Energy bounds for the spin-1 XX chain with bonds from the substitution A → AABB, B → A

An infinite chain has spins Sₙ of length 1 (ħ = 1). A bond of type A adds 0.5 (SˣₙSˣₙ₊₁ + SʸₙSʸₙ₊₁) to H, and one of type B adds SˣₙSˣₙ₊₁ + SʸₙSʸₙ₊₁. The letters are those of the infinite word that A → AABB, B → A generates. Bound the ground-state energy per site, e.

Bounds are rounded outwards (lower ones down, upper ones up). Gaps come from the printed bounds.

The word begins AABBAABBAAAABBAABBAAAABB. The letter counts transform by [[2, 1], [2, 0]], with leading eigenvalue 1 + √3, so A and B have frequencies √3/3 and (3 − √3)/3. Counting longer words in the substituted ones gives theirs likewise. Share each term equally among the windows of three spins that hold it. H is the sum of the windows' operators, so e is at least the mean of their lowest levels.

bonds | frequency | operator | lowest level
AA | (−1 + √3)/2 | 0.25 (Sˣ₁Sˣ₂ + Sʸ₁Sʸ₂) + 0.25 (Sˣ₂Sˣ₃ + Sʸ₂Sʸ₃) | −√6/4 ≈ −0.6124
AB | (3 − √3)/6 | 0.25 (Sˣ₁Sˣ₂ + Sʸ₁Sʸ₂) + 0.5 (Sˣ₂Sˣ₃ + Sʸ₂Sʸ₃) | −0.9248
BA | (3 − √3)/6 | 0.5 (Sˣ₁Sˣ₂ + Sʸ₁Sʸ₂) + 0.25 (Sˣ₂Sˣ₃ + Sʸ₂Sʸ₃) | −0.9248
BB | (3 − √3)/6 | 0.5 (Sˣ₁Sˣ₂ + Sʸ₁Sʸ₂) + 0.5 (Sˣ₂Sˣ₃ + Sʸ₂Sʸ₃) | −√6/2 ≈ −1.2247

So e ≥ −0.8739.

On four spins equal shares give −0.8508. Shares may depend on the word, if they still add up along the chain. These optimized and rounded ones do better:

bonds | frequency | operator | lowest level
AAA | (−3 + 2√3)/3 | 0.1 (Sˣ₁Sˣ₂ + Sʸ₁Sʸ₂) + 0.3 (Sˣ₂Sˣ₃ + Sʸ₂Sʸ₃) + 0.1 (Sˣ₃Sˣ₄ + Sʸ₃Sʸ₄) | −0.5910
AAB | (3 − √3)/6 | 0.1 (Sˣ₁Sˣ₂ + Sʸ₁Sʸ₂) + 0.2 (Sˣ₂Sˣ₃ + Sʸ₂Sʸ₃) + 0.1 (Sˣ₃Sˣ₄ + Sʸ₃Sʸ₄) | −0.4706
ABB | (3 − √3)/6 | 0.2 (Sˣ₁Sˣ₂ + Sʸ₁Sʸ₂) + 0.6 (Sˣ₂Sˣ₃ + Sʸ₂Sʸ₃) + 0.3 (Sˣ₃Sˣ₄ + Sʸ₃Sʸ₄) | −1.2959
BAA | (3 − √3)/6 | 0.1 (Sˣ₁Sˣ₂ + Sʸ₁Sʸ₂) + 0.2 (Sˣ₂Sˣ₃ + Sʸ₂Sʸ₃) + 0.1 (Sˣ₃Sˣ₄ + Sʸ₃Sʸ₄) | −0.4706
BBA | (3 − √3)/6 | 0.3 (Sˣ₁Sˣ₂ + Sʸ₁Sʸ₂) + 0.6 (Sˣ₂Sˣ₃ + Sʸ₂Sʸ₃) + 0.2 (Sˣ₃Sˣ₄ + Sʸ₃Sʸ₄) | −1.2959

So e ≥ −0.8381.

On five spins equal shares give −0.8361. These optimized and rounded ones do better:

bonds | frequency | operator | lowest level
AAAA | (−3 + 2√3)/6 | 0.1 (Sˣ₁Sˣ₂ + Sʸ₁Sʸ₂) + 0.1 (Sˣ₂Sˣ₃ + Sʸ₂Sʸ₃) + 0.2 (Sˣ₃Sˣ₄ + Sʸ₃Sʸ₄) + 0.1 (Sˣ₄Sˣ₅ + Sʸ₄Sʸ₅) | −0.5837
AAAB | (−3 + 2√3)/6 | 0.1 (Sˣ₁Sˣ₂ + Sʸ₁Sʸ₂) + 0.2 (Sˣ₂Sˣ₃ + Sʸ₂Sʸ₃) + 0.1 (Sˣ₃Sˣ₄ + Sʸ₃Sʸ₄) + 0.1 (Sˣ₄Sˣ₅ + Sʸ₄Sʸ₅) | −0.5837
AABB | (3 − √3)/6 | 0 | 0
ABBA | (3 − √3)/6 | 0.3 (Sˣ₁Sˣ₂ + Sʸ₁Sʸ₂) + 0.9 (Sˣ₂Sˣ₃ + Sʸ₂Sʸ₃) + 0.9 (Sˣ₃Sˣ₄ + Sʸ₃Sʸ₄) + 0.3 (Sˣ₄Sˣ₅ + Sʸ₄Sʸ₅) | −2.7699
BAAA | (−3 + 2√3)/6 | 0.1 (Sˣ₁Sˣ₂ + Sʸ₁Sʸ₂) + 0.1 (Sˣ₂Sˣ₃ + Sʸ₂Sʸ₃) + 0.3 (Sˣ₃Sˣ₄ + Sʸ₃Sʸ₄) + 0.1 (Sˣ₄Sˣ₅ + Sʸ₄Sʸ₅) | −0.7057
BAAB | (2 − √3)/2 | 0.1 (Sˣ₁Sˣ₂ + Sʸ₁Sʸ₂) + 0.2 (Sˣ₂Sˣ₃ + Sʸ₂Sʸ₃) + 0.2 (Sˣ₃Sˣ₄ + Sʸ₃Sʸ₄) + 0.1 (Sˣ₄Sˣ₅ + Sʸ₄Sʸ₅) | −0.6930
BBAA | (3 − √3)/6 | 0 | 0

So e ≥ −0.8231.

From above, cut the chain into blocks in symmetrized ground states, so that cut bonds average to zero. For example, open blocks have ground energies −0.707 for A, −1.414 for B, −1.787 for AAA, −2.428 for AAB and −2.956 for ABB. Optimized cuts give e ≤ −0.502 for blocks of up to 2 spins, −0.680 for 4, −0.710 for 6, −0.737 for 8 and −0.753 for 10. With up to six, the main blocks are BBAAA (46% of the spins), BBA (31%) and ABBA (14%). After 7 substitutions A and B become blocks of 1552 and 568 spins that tile the chain with the frequencies of A and B. On them, matrix-product states of bond dimension 16 have energies of at most −1237.64 and −452.78, so the mean energy over the mean length gives e ≤ −0.797.

In the optimized lower bounds below, each window may pass to the next any operator on their common spins, which can beat the shares printed above. A gap is the distance to −0.797, as a fraction of |e| ≈ 0.797.

spins | words | equal shares | gap | optimized | gap | time
3 | 4 | −0.8739 | 9.6% | −0.867 | 8.8% | 0.3 s
4 | 5 | −0.8508 | 6.8% | −0.835 | 4.8% | 0.8 s
5 | 7 | −0.8361 | 4.9% | −0.820 | 2.9% | 12 s

Hence −0.820 ≤ e ≤ −0.797. The lower bound comes from the optimized windows of five spins in this table, by a separate certificate that is not printed.